Weighted cluster bounds for the attractive Hubbard model on the square lattice at n = 5/6

Spin-½ electrons move on an infinite two-dimensional lattice. The bond vectors, in the lattice basis, are (1,0), (0,1). Each site has four bonds.

  H = −Σ_bonds t T_ij + Σ_sites U d_i,

with T_ij = Σ_σ (c†_iσ c_jσ + h.c.), n_i = n_i↑ + n_i↓ and d_i = n_i↑ n_i↓. Here t = 1 and U = −6. There are n = 5/6 electrons per site, and e is the ground-state energy per site. How well do clusters of 2 to 8 sites, and stars, bound e from below?

Bounds are rounded outwards (lower ones down, upper ones up), and levels are rounded down unless marked “about”. Unless stated otherwise, gaps and percentages come from the printed numbers.

Single bonds. Sharing each site's terms equally among its bonds writes H as a sum of two-site operators h.
  2 per cell: h = −T_12 − 1.5(d_1 + d_2). Its covalent and even ionic singlets form [[0, −2], [−2, −1.5]]. With N = 0 to 4 electrons the lowest levels are 0, −1, −0.75 − 0.25√73 ≥ −2.8861, −2.5 and −3.
A bond holds N = 5/3 on average, and the cheapest mixture has N = 0 and 2, with weights 1/6 and 5/6, so e ≥ 2 × [1/6 × (0) + 5/6 × (−2.8861)] ≥ −4.8102.

Stars. Give each site its own terms, with μ = −3, and half of each of its bonds. Its neighbours then enter through a single orbital 2, with hopping ½√(Σt²).
  Σt² = 4 × 1², so h = −T_12 − 6 d_1 + 3 n_1, with lowest levels 0, 1.5 − 0.5√13 ≥ −0.3028, −1, 1.5 − 0.5√13 ≥ −0.3028 and 0 for N = 0 to 4.
So e ≥ −1.0000 − 3 × 5/6 = −3.5000.

Upper bounds come from trial states. Uncorrelated sites, filled at random so as to minimize just the on-site terms, have energy −2.5. A BCS state (on-site pair amplitudes up to 0.41) gives e ≤ −3.0788. Separate strips holding 7/8 of the bonds, in matrix-product states of bond dimension 120, give e ≤ −3.0550. A gap is the distance from a lower bound to −3.0788, relative to the energy −2.5 + 3.0788 = 0.5788 gained over the uncorrelated sites.

Anderson's clusters. Averaging a ground state over the lattice's symmetries keeps its energy and gives equivalent terms equal means. So if a cluster operator h has the same total coefficient, for each type of term, as one cell of H − μ Σ n_i, then e − (5/6)μ = ⟨h⟩, which is at least the lowest level λ of h over all sectors of particle number and Sᶻ. Each bound has its own best μ, and a cluster's means refer to a mixture of the lowest states of h with the right density. The table gives the lower bound on e when each total is shared equally, and when the shares are optimized. Sites are named by position, so 10 is the site at (1,0).
row | sites | shape | bonds | largest sector | equal weights | optimized | gap | seconds
(a) | 00 01 10 | path | 2 | 9 | −4.3201 | −4.1697 | 188% | <0.1
(b) | 00 01 10 11 | 4-ring | 4 | 36 | −3.6734 | −3.6734 | 103% | <0.1
(c) | 00 01 02 11 | star | 3 | 36 | −3.9868 | −3.7388 | 114% | 0.1
(d) | 00 01 02 10 11 | 4-ring, one dangling site | 5 | 100 | −3.7435 | −3.5828 | 87% | 0.3
(e) | 01 10 11 12 21 | star | 4 | 100 | −3.8086 | −3.4909 | 71% | 0.1
(f) | 00 01 02 10 11 12 | two 4-rings | 7 | 400 | −3.5619 | −3.4866 | 70% | 0.5
(g) | 01 02 10 11 12 21 | 4-ring, two dangling sites | 6 | 400 | −3.6897 | −3.4653 | 67% | 0.6
(h) | 00 01 02 10 11 12 21 | two 4-rings, one dangling site | 8 | 1225 | −3.6031 | −3.4194 | 59% | 2
(i) | 00 01 02 10 11 12 20 21 | three 4-rings | 10 | 4900 | −3.5023 | −3.3743 | 51% | 12
(j) | 01 02 10 11 12 13 21 22 | two 4-rings, two dangling sites | 9 | 4900 | −3.5978 | −3.3721 | 51% | 5
With equal weights (d), (e), (g), (h) and (j) each lose to some smaller cluster. Optimized, (e) with 5 sites beats every equal-weight row. At equal size, optimized (e) beats (d), (g) beats (f) and (j) beats (i) despite having fewer bonds.

Number the sites as listed, from 1. Row (a) has bonds 12 13. Its optimized weights, at μ = −3.31, round to
  h = −2(T_12 + T_13)/2 − 5.09 d_1 − 0.91(d_2 + d_3)/2 + 2.82 n_1 + 0.49(n_2 + n_3)/2.
With 0, 1, 2, … electrons the lowest levels are about 0.00, −0.38, −1.411, −1.29, −1.413, 0.11, 0.62. The proved minimum gives e ≥ −1.4132 − 3.31 × 5/6 ≥ −4.1716. A separate certificate, not shown, has less rounded coefficients, and its own minimum over all particle numbers gives −4.1697.

Row (f) has bonds 12 14 23 25 36 45 56. Its optimized weights, at μ = −3.34, round to
  h = −1.17(T_12 + T_23 + T_45 + T_56)/4 − 0.29(T_14 + T_36)/2 − 0.54 T_25 − 1.49(d_1 + d_3 + d_4 + d_6)/4 − 4.51(d_2 + d_5)/2 + 0.94(n_1 + n_3 + n_4 + n_6)/4 + 2.4(n_2 + n_5)/2.
The levels are about 0.00, −0.13, −0.64, −0.58, −0.703, −0.58, −0.703, −0.48, −0.49, −0.26, −0.22, 0.44, 0.68. The proved minimum gives e ≥ −0.7035 − 3.34 × 5/6 ≥ −3.4869. A separate certificate with less rounded coefficients gives −3.4866.

Row (g) has bonds 12 14 25 34 45 46. Its optimized weights, at μ = −3.18, round to
  h = −0.25(T_12 + T_25)/2 − (T_14 + T_45)/2 − 0.75(T_34 + T_46)/2 − 0.95(d_1 + d_5)/2 − 0.36 d_2 − 0.23(d_3 + d_6)/2 − 4.46 d_4 + 0.5(n_1 + n_5)/2 + 0.2 n_2 + 0.13(n_3 + n_6)/2 + 2.35 n_4.
The levels are about 0.00, −0.19, −0.75, −0.73, −0.817, −0.778, −0.814, −0.775, −0.809, −0.66, −0.67, 0.13, 0.36. The proved minimum gives e ≥ −0.8171 − 3.18 × 5/6 = −3.4671. A separate certificate with less rounded coefficients gives −3.4653.

Row (j) has bonds 12 14 25 34 45 47 56 58 78. In its certificate, at μ = −3.29, h is the sum over rows of the coefficient times the average of the operators.
operators | equal share | mean at equal shares (uncertified) | optimized coefficient, rounded
T_ij, total −2:
  T_12, T_78 | 2/9 | 1.06 | −0.18
  T_14, T_25, T_47, T_58 | 4/9 | 0.82 | −1
  T_34, T_56 | 2/9 | 1.03 | −0.32
  T_45 | 1/9 | 0.37 | −0.5
d_i, total −6:
  d_1, d_2, d_7, d_8 | 1/2 | 0.33 | −1.33
  d_3, d_6 | 1/4 | 0.22 | −0.03
  d_4, d_5 | 1/4 | 0.36 | −4.64
n_i, total 3.29:
  n_1, n_2, n_7, n_8 | 1/2 | 0.87 | 0.78
  n_3, n_6 | 1/4 | 0.58 | 0.02
  n_4, n_5 | 1/4 | 1.01 | 2.49
The levels are about 0.00, −0.10, −0.52, −0.54, −0.605, −0.593, −0.630, −0.621, −0.633, −0.594, −0.588, −0.45, −0.45, −0.27, −0.22, 0.42, 0.58. The proved minimum gives e ≥ −0.6326 − 3.29 × 5/6 ≥ −3.3743. A separate certificate with less rounded coefficients gives −3.3721. Equal weights let ⟨T_12⟩ exceed ⟨T_45⟩ by 0.69, and the optimum brings both to about 0.77.

Reweighting (j) gains 0.2257, or 43% of its gap at equal weights. By the unrounded bounds of separate runs, reweighting only T_ij gives 21% of that gain, only n_i gives 5% and only d_i gives 3%. Reweighting all but T_ij gives 31%, all but n_i gives 23% and all but d_i gives 27%.

The gap 0.2933 of (j) splits among the terms of H by the difference of their uncertified means:
term | coefficient per site | mean in the bound | in the best trial state | part of the gap
T_ij | −2 | 0.7698 | 0.5225 | 0.495
d_i | −6 | 0.3054 | 0.3390 | −0.202

Result: −3.3721 ≤ e ≤ −3.0788, a gap of 51%. The lower bound comes from the separate certificate for row (j).